Rydberg blockade on a 12-site fragment of the face-centred cubic lattice, at detuning Δ = 3

Among 12 atoms, the blockaded pairs are 1–5, 2–5, 2–6, 3–4, 3–7, 3–8, 4–7, 4–8, 5–6, 5–9, 5–10, 6–7, 6–9, 6–10, 7–8, 7–11, 8–11, 8–12, 9–10. No such pair may be doubly excited. In units of half the Rabi frequency, H = −Σ σˣᵢ − Δk on the allowed configurations, where k counts excited atoms and Δ = 3. Bound the lowest energy E₀.

Bounds, including those on Hψ/ψ, ⟨k⟩ and the cliques' levels, are rounded outwards (lower ones down, upper ones up). Widths come from the printed bounds.

Keeping the blockade only inside the cliques {1}, {2}, {3,4,7,8}, {5,6,9,10}, {11}, {12} enlarges the space, which can only lower the energy. Each clique is then a superatom whose drive grows as √size, with lowest level −(3 + √(9 + 4×4))/2 = −4 and −(3 + √(9 + 4×1))/2 > −3.303, so E₀ ≥ −2×4 − 4×3.303 = −21.212.

Off-diagonal elements are ≤ 0, so E₀ ≥ min Hψ/ψ for any ψ > 0 (Barta). The N(k) configurations with k excitations leave at most F(k) atoms free to be excited. Take ψ = 1.78ᵏ. Then Hψ/ψ (last column) is lowest for an excited set that leaves the most free:
k | N | such a set | its free atoms | F | −k/1.78 − 3k − 1.78F ≥
0 | 1 | {} | {1…12} | 12 | −21.36
1 | 12 | {1} | {2,3,4,6…12} | 10 | −21.37
2 | 47 | {1,2} | {3,4,7…12} | 8 | −21.37
3 | 74 | {1,2,9} | {3,4,7,8,11,12} | 6 | −21.37
4 | 59 | {1,2,9,12} | {3,4,7,11} | 4 | −21.37
5 | 24 | {1,2,3,11,12} | {9,10} | 2 | −21.37
6 | 4 | {1,2,3,9,11,12} | {} | 0 | −21.38
So this ψ gives E₀ ≥ −21.38. From above, ψ = 3.2ᵏ weights the rows by N×10.24ᵏ, mostly k = 4 (8.1%), k = 5 (33.6%) and k = 6 (57.3%). The unrounded weights give ⟨k⟩ ≥ 5.4708, so E₀ ≤ −(3 + 2/3.2)⟨k⟩ ≤ −19.83.

Now let ψ be any function of k. Barta gives E₀ ≥ −21.37 if every ratio r(k) = ψ(k+1)/ψ(k) has F(k)r(k) ≤ 21.37 − 3k − k/r(k−1). Rounding each down:
  r(0) = 21.37/12 → 1.7808
  r(1) = (21.37 − 3 − 1/1.7808)/10 → 1.7808
  r(2) = (21.37 − 6 − 2/1.7808)/8 → 1.7808
  r(3) = (21.37 − 9 − 3/1.7808)/6 → 1.7808
  r(4) = (21.37 − 12 − 4/1.7808)/4 → 1.7809
  r(5) = (21.37 − 15 − 5/1.7809)/2 → 1.7812
and finally 21.37 − 18 − 6/1.7812 ≈ 0.0015 ≥ 0. This is a tridiagonal eigenproblem with squared off-diagonals (k+1)F(k) = 12, 20, 24, 24, 20, 12. Rayleigh's upper bound replaces F(k) by its mean (k+1)N(k+1)/N(k), giving 12, 2²×47/12 ≈ 15.7, 3²×74/47 ≈ 14.2, 4²×59/74 ≈ 12.8, 5²×24/59 ≈ 10.2, 6²×4/24 ≈ 6.00.

Or each excited atom brings its own factor:
atoms | neighbours | factor | true occupation ≈
1, 12 | 1: {5} | 3.18 | 0.92
2, 11 | 2: {5,6} | 3.07 | 0.91
3, 4, 9, 10 | 3: {4,7,8} | 1.78 | 0.43
5, 8 | 5: {1,2,6,9,10} | 0.14 | <0.0001
6, 7 | 6: {2,5,7,9,10} | 0.26 | 0.001
Of the 221 configurations, none is worse than the first of these three:
  none excited, all free: −2×3.18 − 2×3.07 − 4×1.78 − 2×0.14 − 2×0.26 ≥ −20.420
  {1} excited, {2,3,4,6…12} free: −3 − 1/3.18 − 2×3.07 − 4×1.78 − 2×0.26 − 0.14 − 3.18 ≥ −20.415
  {1,2,9} excited, {3,4,7,8,11,12} free: −9 − 1/3.18 − 1/3.07 − 1/1.78 − 2×1.78 − 0.26 − 0.14 − 3.07 − 3.18 ≥ −20.412
So E₀ ≥ −20.420, against −21.38 with one factor.

Barta's and Rayleigh's bounds, each optimized separately, with parameters counted after symmetry and widths relative to the 2.340658 that driving provably gains below −18:
  ψ(k), from the two tridiagonal eigenvalues (6 parameters): [−21.3694, −19.8328], 66%
  a factor per excited atom (5 parameters): [−20.4046, −20.3404], 2.7%
  × a function of k (10 parameters): [−20.3688, −20.3405], 1.2%
  × a factor per free atom (12 parameters): [−20.34149, −20.34065], 0.036%
  × second-neighbour pair factors (19 parameters): [−20.340665, −20.340658], <0.001%
  eigenvector (all 221 configurations): [−20.340659, −20.340658]

Eigenvectors also give E₀ ≥ −19.0044 at Δ = 2.75 and −21.6955 at 3.25. By concavity in Δ, the ground state's ⟨k⟩ lies between 4(20.340658 − 19.0044) = 5.345032 and 4(21.6955 − 20.340658) = 5.419368. So a measurement finds one of the 4 maximum independent sets with probability ≥ ⟨k⟩ − 5 ≥ 0.345032 (numerically 0.52).